Classical Heisenberg spins on the square lattice, with J₁, J₂, J₄ and J₅

The infinite square lattice consists of the integer points (x, y), with metric R² = x² + y². Each site has a classical unit vector S in three dimensions, and H = Σ J Sᵢ·Sⱼ, counting each pair once, with couplings labelled by symmetry class.

class | R² | example | pairs per site
1 | 1 | (0,0) to (1,0) | 2
2 | 2 | (0,0) to (1,1) | 2
4 | 5 | (0,0) to (2,1) | 4
5 | 8 | (0,0) to (2,2) | 2

Bound the ground-state energy per site, E₀, for (J₁, J₂, J₄, J₅) = (−20, −15, 8, −6), (3, 1, −1, −1), (4, 1, −1, −1) and (−12, −3, 5, 7).

Decimal bounds are rounded outwards (lower ones down, upper ones up). The field that saturates the spins is rounded up, and gaps come from the printed bounds.

The Luttinger–Tisza method relaxes |S| = 1 on every site to ⟨|S|²⟩ = 1 on average. The energy is then a quadratic form in Fourier modes, so E₀ ≥ min λ(k), where λ is Λ = ½ Σ J e^(ik·r), summed over the separations r. Here k·r = ux + vy.
Λ = J₁(cos u + cos v) + 2J₂ cos u cos v + 2J₄(cos 2u cos v + cos u cos 2v) + 2J₅ cos 2u cos 2v

Symmetric points of the zone give:
k₁ = (0°, 0°): 2J₁ + 2J₂ + 4J₄ + 2J₅
k₂ = (180°, 0°): 2J₅ − 2J₂
k₃ = (180°, 180°): 2J₂ + 2J₅ − 2J₁ − 4J₄

For (−20, −15, 8, −6), in terms of each class's mean C = ⟨Sᵢ·Sⱼ⟩, the energy per site is E = −40C₁ − 30C₂ + 32C₄ − 12C₅ ≥ −114. A squared sum of the spins a, b, c, … of a cluster is never negative, and averaging it over the cluster's symmetry images constrains these means. Brackets give the classes of its pairs. Elaborate squares can do better than simple ones, but are listed only where they match the best bound from λ.
On the triangle a (0,0), b (1,0), c (2,1) [ab in class 1; bc in 2; ac in 4], ⟨|2b − a − c|²⟩ = 6 − 4C₁ − 4C₂ + 2C₄, so L₁ = 3 − 2C₁ − 2C₂ + C₄ ≥ 0.
On the 4-site cluster a (1,0), b (2,0), c (0,1), d (0,2) [ab, cd in 1; ac in 2; ad, bc in 4; bd in 5], ⟨|a − b − c + d|²⟩ = 4 − 4C₁ − 2C₂ + 4C₄ − 2C₅, so L₂ = 2 − 2C₁ − C₂ + 2C₄ − C₅ ≥ 0. So E + 50 = 8L₁ + 12L₂ + 2(1 − C₂) ≥ 0.
In floating point, λ = −50, 18, −34 at the symmetric points. The least found is −50, at k₁.
Collinear spins at azimuth k·r on the site at r, with k = (0°, 0°), all at polar angle 90° (as whenever none is given), have C = (1, 1, 1, 1) and E = −50. So E₀ = −50. Relative to the size of the upper bound, the gaps were 128% (bonds) and 0 (squares).

For (3, 1, −1, −1), E = 6C₁ + 2C₂ − 4C₄ − 2C₅ ≥ −14.
On a (0,0), b (1,0), c (0,1), d (1,1), e (2,2) [ab, ac, bd, cd in 1; ad, bc, de in 2; be, ce in 4; ae in 5], L₃ = ⟨|a + b + c + d − e|²⟩ = 5 + 8C₁ + 2C₂ − 4C₄ − 2C₅ ≥ 0.
On a (0,0), b (1,0), c (0,1), d (2,2) [ab, ac in 1; bc in 2; bd, cd in 4; ad in 5], ⟨|a + b + c − d|²⟩ = 4 + 4C₁ + 2C₂ − 4C₄ − 2C₅, so L₄ = 2 + 2C₁ + C₂ − 2C₄ − C₅ ≥ 0. So E + 9/2 = (1/2)L₃ + L₄ ≥ 0.
Here λ = 2, −4, −2 at the symmetric points. A numerical search suggests the line k = (q, q). Along it, with t = cos q, λ = −8t⁴ − 8t³ + 10t² + 10t − 2, which is least at t = −0.4088. The least found is −4.0937, at k = (114.1°, 114.1°). A grid of N steps along each reciprocal period misses at most B(2π/N)²/8, where B sums bounds on Λ's second derivatives in those phases. With B = 46, the grids N = 8, 64, 8192 (refined only where needed, in interval arithmetic) have the least λ = −4, −4.0856, −4.0937, and so prove E₀ ≥ −7.6, −4.142, −4.0938.
Coplanar spins with k = (114.1°, 114.1°) have C = (−0.40833, 0.16673, 0.27217, 0.44427) and E ≤ −4.0937. So −4.0938 ≤ E₀ ≤ −4.0937. The gaps were 242% (bonds), 9.9% (squares) and 0.0024% (Luttinger–Tisza, all from the grid and rounding). The lower bound used only ⟨|S|²⟩ = 1, so it holds for every mode. The uniform mode has eigenvalue 2, so at magnetization M, E ≥ −4.0938 + 6.0938M², and a field h ≥ 12.19, which adds −hM, saturates the spins.

For (4, 1, −1, −1), E = 8C₁ + 2C₂ − 4C₄ − 2C₅ ≥ −16. Better, E + 5 = L₃ ≥ 0.
Here λ = 4, −4, −4 at the symmetric points. A numerical search suggests the line k = (q, q). Along it, with t = cos q, λ = −8t⁴ − 8t³ + 10t² + 12t − 2, which is least at t = −1/2. The least found is −5, at k = (120°, 120°).
Coplanar spins with k = (120°, 120°) have C = (−1/2, 1/4, 1/4, 1/4) and E = −5. So E₀ = −5. The gaps were 220% (bonds) and 0 (squares).

For (−12, −3, 5, 7), E = −24C₁ − 6C₂ + 20C₄ + 14C₅ ≥ −64.
On the square a (0,0), b (1,0), c (0,1), d (1,1) [ab, ac, bd, cd in 1; ad, bc in 2], ⟨|a − b − c + d|²⟩ = 4 − 8C₁ + 4C₂, so L₅ = 1 − 2C₁ + C₂ ≥ 0.
On (0,0), (1,1), (2,2) [ab, bc in 2; ac in 5], L₆ = ⟨|a − b + c|²⟩ = 3 − 4C₂ + 2C₅ ≥ 0.
On a (−1,−1), b (0,0), c (1,0), d (0,1) [bc, bd in 1; ab, cd in 2; ac, ad in 4], ⟨|a − b + c + d|²⟩ = 4 − 4C₁ + 4C₄, so L₇ = 1 − C₁ + C₄ ≥ 0. So E + 38 = 2L₅ + 2L₆ + 20L₇ + 10(1 + C₅) ≥ 0.
Here λ = 4, 20, 12 at the symmetric points. A numerical search suggests the line k = (q, 0). Along it, with t = cos q, λ = 48t² − 8t − 36, which is least at t = 1/12, where it is −109/3. The least found is −109/3, at k = (85.2°, 0°). With B = 248, the grids N = 8, 64, 8192 have the least λ = −36, −36.3230, −36.3333, and so prove E₀ ≥ −55.2, −36.63, −36.3334.
Coplanar spins with k = (85.2°, 0°) have C = (0.541839, 0.083678, −0.451159, −0.985996) and E ≤ −36.3333. So −36.3334 ≤ E₀ ≤ −36.3333. The gaps were 76% (bonds), 4.6% (squares) and 0.00028% (Luttinger–Tisza, all from the grid and rounding).